Branching on symmetry in a 2-RDM bound: 8 electrons in 6 orbitals of the cation [CH2+]N=S

The cation CH₂NS⁺ (SMILES [CH2+]N=S). It lies in the yz plane. Bond lengths in Å: C–N 1.24; N–S 1.48. We keep 8 electrons in 6 localized RHF/6-31G* orbitals, and freeze the other 22. Filled in the mean field: 1 = σ(C–N), 2 = s(S), 3 = πy(N–S), 4 = px(S). Empty: 5 = πy*(N–S), 6 = σ*(C–N).

H = Σ h_pq E_pq + ½ Σ (pq|rs)(E_pq E_rs − δ_qr E_ps), where E_pq = a_p†a_q + b_p†b_q, and a and b annihilate up and down electrons. Our bounds are for this finite model, defined by these rounded integrals, with h_pq = h_qp, (pq|rs) = (qp|rs) = (rs|pq) and all others zero. All energies are in millihartree.
h11 = −4149, h22 = −3559, h33 = −3566, h44 = −3197, h55 = −3219, h66 = −2459, h12 = 21, h16 = 354, h26 = 12, h35 = −171
(11|11) = 849, (11|22) = 222, (11|33) = 468, (11|44) = 264, (11|55) = 414, (11|66) = 742, (22|22) = 572, (22|33) = 347, (22|44) = 468, (22|55) = 403, (22|66) = 210, (33|33) = 500, (33|44) = 359, (33|55) = 451, (33|66) = 426, (44|44) = 465, (44|55) = 376, (44|66) = 251, (55|55) = 447, (55|66) = 382, (66|66) = 719
(12|12) = 1, (13|13) = 39, (14|14) = 2, (15|15) = 30, (16|16) = 155, (23|23) = 29, (24|24) = 94, (25|25) = 66, (26|26) = 1, (34|34) = 12, (35|35) = 136, (36|36) = 16, (45|45) = 16, (46|46) = 2, (56|56) = 20
(11|12) = 8, (11|16) = −75, (11|26) = 12, (11|35) = 179, (22|12) = −4, (22|16) = −27, (22|26) = −16, (22|35) = −94, (33|12) = −6, (33|16) = −93, (33|35) = 85, (44|12) = −5, (44|16) = −28, (44|26) = −9, (44|35) = −53, (55|12) = −5, (55|16) = −82, (55|26) = −4, (55|35) = 36, (66|12) = 7, (66|16) = −27, (66|26) = 13, (66|35) = 155
(12|16) = 5, (12|35) = 1, (13|15) = 33, (13|25) = −5, (13|36) = −20, (13|56) = −25, (14|24) = −2, (14|46) = 2, (15|23) = 2, (15|25) = −7, (15|36) = −19, (15|56) = −22, (16|26) = 4, (16|35) = −58, (23|25) = −43, (23|56) = 1, (24|46) = −2, (25|36) = 3, (25|56) = 1, (26|35) = 7, (34|45) = −12, (36|56) = 16

We want a narrow window on the energy E of the lowest singlet. Does symmetry help more than further positivity conditions? The variational 2-RDM (two-electron reduced density matrix) lower bound, or bootstrap, is a semidefinite program. Its unknowns are the one- and two-body moments (expectation values), and it minimizes ⟨H⟩ under conditions that the true state meets. The moments that it finds, the minimizer, need not be those of any state. They can be taken real, and averaged over spin rotations and the changes of orbitals' signs that leave H unchanged. We start with the sum rules ⟨N⟩ = 8, ⟨E_pq N⟩ = 8⟨E_pq⟩ and ⟨S²⟩ = 0, and with ⟨O†O⟩ ≥ 0 for every O that removes two electrons (the P condition), adds two (Q) or moves one (G). Our plan from the start is to branch on a symmetry. In the first step we compare that with some cheap conditions, and then we set a target for the gap. At each later step we try further conditions, going on to larger ones, up to a limit, if none gains much. We shortlist them by their results, and from that list keep the cheapest that meets the target, or else the cheapest that gains at least three quarters as much as the best.

For orbital 1, say, α1 = a1†a1, β1 = b1†b1, α1′ = 1 − α1, n1 = E11, m1 = 2 − n1, S1 is its spin, and z1, s1 and d1 project on zero, single and double occupation. A configuration lists the number of electrons in each orbital. The upper bound comes from a trial state, here the lowest singlet eigenvector, at −18440.461. Its main configurations, with their weights rounded down, are 222200 95.6%, 220220 3.6%, 022202 0.24%, 121211 0.19%, 202220 0.18%, 221210 0.05%. Numbers are computed in floating point unless they are called proved. Proved bounds are rounded outwards. Unproved energies and gains can be off by 1 in their last digit, as we round them so that they add up. Working uses the printed numbers, an expectation value given without working uses the unrounded moments, and a 0 may be a small number rounded.

Step 1. P, Q and G give −18441.818, which leaves a gap of 1.357. We show a few of the moments, rounded, in units of 10⁻⁴. We mostly pick ones that differ a lot from the trial state's, or that a test below depends on.
moment | meaning | trial state | minimizer
z1 | σ(C–N) empty | 26 | 35
m1n5 | holes in σ(C–N) times electrons in πy*(N–S) | 30 | 66
m3n6 | holes in πy(N–S) times electrons in σ*(C–N) | 26 | 58
n5n6 | electrons in πy*(N–S) times electrons in σ*(C–N) | 25 | 69
S1·S5 | spin correlation of σ(C–N) and πy*(N–S) | 5 | 7
E53² | a pair from πy(N–S) to πy*(N–S) | −3727 | −3771
E61² | a pair from σ(C–N) to σ*(C–N) | −1004 | −1109
Against the trial state, the minimizer changes the terms of H that move no electrons by +1.67. Among the others, it saves most on moving a pair from σ(C–N) to σ*(C–N) (−1.63), then a pair from πy(N–S) to πy*(N–S) (−0.61), then two electrons from σ(C–N) and πy(N–S) to πy*(N–S) and σ*(C–N) (−0.51).

To find the numbered tests, we scan thousands of simple inequalities at the minimizer, and pick a few that it breaks, favouring short ones with a large estimated gain.

(1) W = S1·S3 − 3 S1·S5 vanishes unless σ(C–N) has an unpaired electron. If only orbital 3 has one too, W ≥ −¾, and if only 5 has, W ≥ −¾. If both have, W is −½ in the quartet and ½ ± ½√13 in the doublets. So, rounding down, W ≥ −(11/8) s1.
⟨(11/8) s1 + S1·S3 − 3 S1·S5⟩ = (11/8)(10) + (−7) − 3(7) = −14.25, which is impossible. The trial state gives 2.5.

Erdahl's T1 condition is ⟨O†O + OO†⟩ ≥ 0 for any sum O of products of three annihilators. The three-body terms cancel. T2 is like T1, but for products of a creator followed by two annihilators. Braces limit O to some orbitals. Three sets in braces give the orbitals for each of O's three factors. Doublet or quartet limits O to that spin. We can ask that a few orbitals have a positive reduced density matrix, with only the electron numbers and spins that the other orbitals can complete. Its higher moments are new unknowns, shared with any other condition on those orbitals.
A condition's cost is its number of Lagrange multipliers: one for an equation or inequality, and r(r + 1)/2 for each spin block with r rows, which makes 2034 for P, Q and G. Its least eigenvalue is that of its matrix at the current minimizer, in the moments' units, with a row for each distinct product of operators. Its gain is the rise in the bound when we add it and solve again. A density matrix has a row for each allowed state. Higher moments are chosen to make the least eigenvalue as large as possible, even where kept conditions share them.
To search for good orbitals for a type of condition, we estimate the gains of many choices, solve with up to three of the most promising, and list the best. Other candidates may just take the orbitals of a numbered test. In all we solve with 11 conditions, and list 6.
condition | cost | least eigenvalue | gain
density matrix of {1,3,5} | 91 | −0.73 | 0.264
(1) for every choice of orbitals | 120 | – | 0.157
doublet T2 on {1,6}†{1,6}{3,5} | 136 | −15 | 0.731
T1 on {1,3,5,6} | 220 | −11 | 0.801
density matrices of {1,3,6}, {1,5,6} and {3,5,6} | 273 | −1.0 | 0.899
T2 on {1,3,5}†{1,6}{1,3,6} | 345 | −11 | 0.922

Now consider symmetry. Every term of H changes the number of electrons in {4}, {3,5} or {1,2,6} by an even amount, so an eigenstate can be taken to have a definite parity there, which is that of the number of singly occupied orbitals.
{4} is even in the trial state, which requires −s4 = 0. The minimizer has ⟨−s4⟩ = 0, which passes this test.
{3,5} is even in the trial state, which requires s3 − s5 = 0. The minimizer has ⟨s3 − s5⟩ = 14 − 19 = −5, which shows that it mixes in the other parity.
{1,2,6} is even in the trial state, which requires four inequalities. The minimizer does worst on s1 + s2 − s6 ≥ 0, with ⟨s1 + s2 − s6⟩ = 10 + 1 − 14 = −3, which shows that it mixes in the other parity.

We can add the density matrix of such a set with both parities, or branch: solve once with only its even states and once with only its odd ones, and take the lower of the two bounds.
orbitals | both parities | even | odd | gain
{4} | −18441.818 | −18441.818 | −18308.858 | 0.000
{3,5} | −18441.817 | −18441.802 | −18309.246 | 0.016
{1,2,6} | −18441.623 | −18441.620 | −17921.059 | 0.198
As planned, we branch. Going by the table, we pick {1,2,6}, which gains less than the best of the conditions above, even though we put a low cap on their cost. The density matrix with both parities already gives 0.195 of that gain. Adding all of T1 instead would gain 1.070 at a cost of 2695. The odd branch is already above the trial state, so only the even one needs more work, and its gap is 1.159. We set a target of 0.15. From now on, a density matrix keeps only the states that can occur in that branch.

Step 2.
moment | meaning | trial state | minimizer
d6 | σ*(C–N) doubly occupied | 26 | 33
m1m3 | holes in σ(C–N) times holes in πy(N–S) | 24 | 54
n5n6 | electrons in πy*(N–S) times electrons in σ*(C–N) | 25 | 56
S3·S6 | spin correlation of πy(N–S) and σ*(C–N) | 5 | 8
E61² | a pair from σ(C–N) to σ*(C–N) | −1004 | −1095

(2) The spin of σ*(C–N) can't pair fully with σ(C–N) and πy*(N–S) at once. They have spin j ≤ 1, and its product with a spin ½ is at least −(j + 1)/2. So S6·(S1 + S5) ≥ −s6.
⟨s6 + S1·S6 + S5·S6⟩ = 12 + (−8) + (−8) = −4, which is impossible. The trial state gives 0.5.

(3) The spin of πy(N–S) can couple to σ*(C–N) only while that holds one electron, and S3·S6 is −¾ in a singlet and ¼ in a triplet. So S3·S6 ≤ ¼ s6.
⟨¼ s6 − S3·S6⟩ = ¼(12) − 8 = −5, which is impossible. The trial state gives 0.3.

T2′ extends T2 by letting each of its two squares add its own single annihilators, on any of the same orbitals, to O.
We solve with 16 conditions, and list 9.
condition | cost | least eigenvalue | gain
(2) alone | 1 | – | 0.150
(3) for every choice of orbitals | 30 | – | 0.209
density matrix of {1,5,6} | 80 | −0.82 | 0.646
T2′ on {1,5} | 81 | −7.6 | 0.110
T1 on {1,3,5,6} | 220 | −10 | 0.753
density matrices of {1,3,6}, {2,3,6} and {3,5,6} | 240 | −1.0 | 0.678
T2 on {1,3,5}†{1,6}{1,3,6} | 345 | −10 | 0.776
T2 on {1,3,5,6}†{1}{3,5,6} | 378 | −9.6 | 0.632
T2 on {1,3,6} | 423 | −7.3 | 0.219
We keep the density matrix of {1,5,6}, and the gap falls to 0.513.

Step 3.
moment | meaning | trial state | minimizer
m1m3 | holes in σ(C–N) times holes in πy(N–S) | 24 | 40
n5n6 | electrons in πy*(N–S) times electrons in σ*(C–N) | 25 | 42
E53² | a pair from πy(N–S) to πy*(N–S) | −3727 | −3765
E61² | a pair from σ(C–N) to σ*(C–N) | −1004 | −1038
E63E15 | electrons from πy(N–S) to σ*(C–N) and from πy*(N–S) to σ(C–N) | −1 | 6

(4) This tests the amplitude for moving two electrons from σ(C–N) and πy*(N–S) to πy(N–S) and σ*(C–N) with the T2 operators u = b1†a1b5, v = a3†a1a6, w = b3†a1b6 and x = b1†a3b6, writing (u,v) for ⟨u†v + vu†⟩.
(u,u) = ⟨α1β1′β5 + α1′β1β5′⟩ = ⟨α1′ − α1′β1′ − α1′β5 + β1′β5⟩ = 39 − 30 − 13 + 10 = 6
(v,v) = ⟨α1α3′α6 + α1′α3α6′⟩ = ⟨α1′ − α1′α3′ − α1′α6 + α3′α6⟩ = 39 − 7 − 36 + 8 = 4
(w,w) = ⟨α1β3′β6 + α1′β3β6′⟩ = ⟨α1′ − α1′β3′ − α1′β6 + β3′β6⟩ = 39 − 13 − 31 + 8 = 3
(x,x) = ⟨β1′α3β6 + β1α3′β6′⟩ = ⟨α3′ − β1′α3′ + β1′β6 − α3′β6⟩ = 381 − 13 + 36 − 12 = 392
(u,v) = ⟨a6†b1†b5a3⟩ = 4
(u,w) = ⟨−b1†b6†b5b3⟩ = −1
(u,x) = ⟨a3†b6†b5a1⟩ = 40
(v,w) = ⟨a3†b6†b3a6⟩ = −4
(v,x) = 0
(w,x) = ⟨−a3†b3†b1a1⟩ = −25
For O = 6u − 5v − 5w − x, (O,O) = 36(6) + 25(4) + 25(3) + 392 − 60(4) − 60(−1) − 12(40) + 50(−4) + 10(0) + 10(−25) = −327, which is impossible. The trial state gives 126.

A triangle inequality says that the probabilities of an occupation pattern on three spin orbitals and of its opposite have a nonnegative sum.
We solve with 12 conditions, and list 6.
condition | cost | least eigenvalue | gain
T2′ on {3,6} | 81 | −2.4 | 0.007
T2 on {1,3}†{1,3}{5,6} | 172 | −4.7 | 0.047
T2 on {1,2,6}†{1,6}{3,5} | 378 | −8.6 | 0.299
T1 on {3,6}{1,2,6}{1,2,5,6} | 396 | −6.4 | 0.312
T2 on {1,3,5} | 423 | −2.2 | 0.019
all triangle inequalities | 440 | 0.11 | 0.000
We keep T2 on {1,2,6}†{1,6}{3,5}, and the gap falls to 0.214.

Step 4. The unit is now 10⁻⁵.
moment | meaning | trial state | minimizer
d5 | πy*(N–S) doubly occupied | 3873 | 3897
m2n6 | holes in s(S) times electrons in σ*(C–N) | 9 | 31
n5n6 | electrons in πy*(N–S) times electrons in σ*(C–N) | 251 | 290
E61E53 | electrons from σ(C–N) to σ*(C–N) and from πy(N–S) to πy*(N–S) | 7045 | 7376
E63E15 | electrons from πy(N–S) to σ*(C–N) and from πy*(N–S) to σ(C–N) | −14 | 7
Against the trial state, the minimizer changes the terms of H that move no electrons by +0.480. Among the others, it saves most on moving two electrons from σ(C–N) and πy(N–S) to πy*(N–S) and σ*(C–N) (−0.363).

(5) This tests the amplitude for moving an electron from πy(N–S) to πy*(N–S) with the T2 operators u = b5†a5a6, v = b1†a3a5, w = b1†a1a6 and x = b5†a3a6.
(u,u) = ⟨α5β5′α6 + α5′β5α6′⟩ = ⟨β5 − α5β5 + α5α6 − β5α6⟩ = 39
(v,v) = ⟨β1′α3α5 + β1α3′α5′⟩ = ⟨α3′ − β1′α3′ + β1′α5 − α3′α5⟩ = 18
(w,w) = ⟨α1β1′α6 + α1′β1α6′⟩ = ⟨α1′ − α1′β1′ − α1′α6 + β1′α6⟩ = 51
(x,x) = ⟨α3β5′α6 + α3′β5α6′⟩ = ⟨α6 + α3′β5 − α3′α6 − β5α6⟩ = 3873
(u,v) = ⟨a6†b1†b5a3⟩ = 29
(u,w) = ⟨−a1†b5†b1a5⟩ = 34
(u,x) = ⟨−a5†a3β5 + a5†a3α6⟩ = −314
(v,w) = ⟨a1†a6†a5a3⟩ = 25
(v,x) = ⟨−a5†b5†b1a6⟩ = 0
(w,x) = ⟨−a1†b5†b1a3⟩ = −2
For O = 12u − 8v − 3w + x, (O,O) = 144(39) + 64(18) + 9(51) + 3873 − 192(29) − 72(34) + 24(−314) + 48(25) − 16(0) − 6(−2) = −3240, which is impossible. The trial state gives 654.

We solve with 19 conditions, and list 10.
condition | cost | least eigenvalue | gain
T2′ on {1,2} | 81 | 0.82 | 0.000
T2 on {1,5}†{3,6}{1,3,5} | 308 | −14 | 0.024
T1 on {1,5}{1,5,6}{2,3,5,6} | 328 | −24 | 0.030
density matrix of {1,3,5,6} | 364 | −3.7 | 0.196
T1 on {3,6}{1,2,6}{1,2,5,6} | 396 | −16 | 0.027
quartet T2 on {1,2,3,5}†{1,5}{2,3,5,6} | 406 | −18 | 0.069
all triangle inequalities | 440 | 1.5 | 0.000
T2 on {1,3}†{1,3,5}{3,5,6} | 484 | −20 | 0.035
T1 on {1,2,3,5,6} | 875 | −27 | 0.059
T2 on {1,3,6}†{1,5,6}{3,5,6} | 1074 | −39 | 0.092
The last addition has cut the gain of T1 on {3,6}{1,2,6}{1,2,5,6} from 0.312 to 0.027. We keep the density matrix of {1,3,5,6}, and the gap falls to 0.018.

That meets the target. Without branching, the same additions and the density matrix of {1,2,6} with both parities would leave 0.019. For comparison, the even branch would leave 0.216 with all of T1 at a cost of 2695, or 0.004 with all of T2′ at a cost of 30201.

For the conditions that we kept, the Lagrange multipliers write H as a constant plus terms with nonnegative expectation values (a sum-of-squares certificate, too long to print). Rounding them and the trial state, checking in exact arithmetic and rounding the result outwards proves that the odd branch is at least −17921.059, and that −18440.479 ≤ E ≤ −18440.460.
Evaluating the certificate in the trial state shows where the remaining gap is, rounded so as to add up: 0.002 in P, 0.005 in Q, 0.005 in G, 0.001 in the density matrix of {1,2,6} and 0.005 in the density matrix of {1,3,5,6}. The other conditions have under 0.001 each.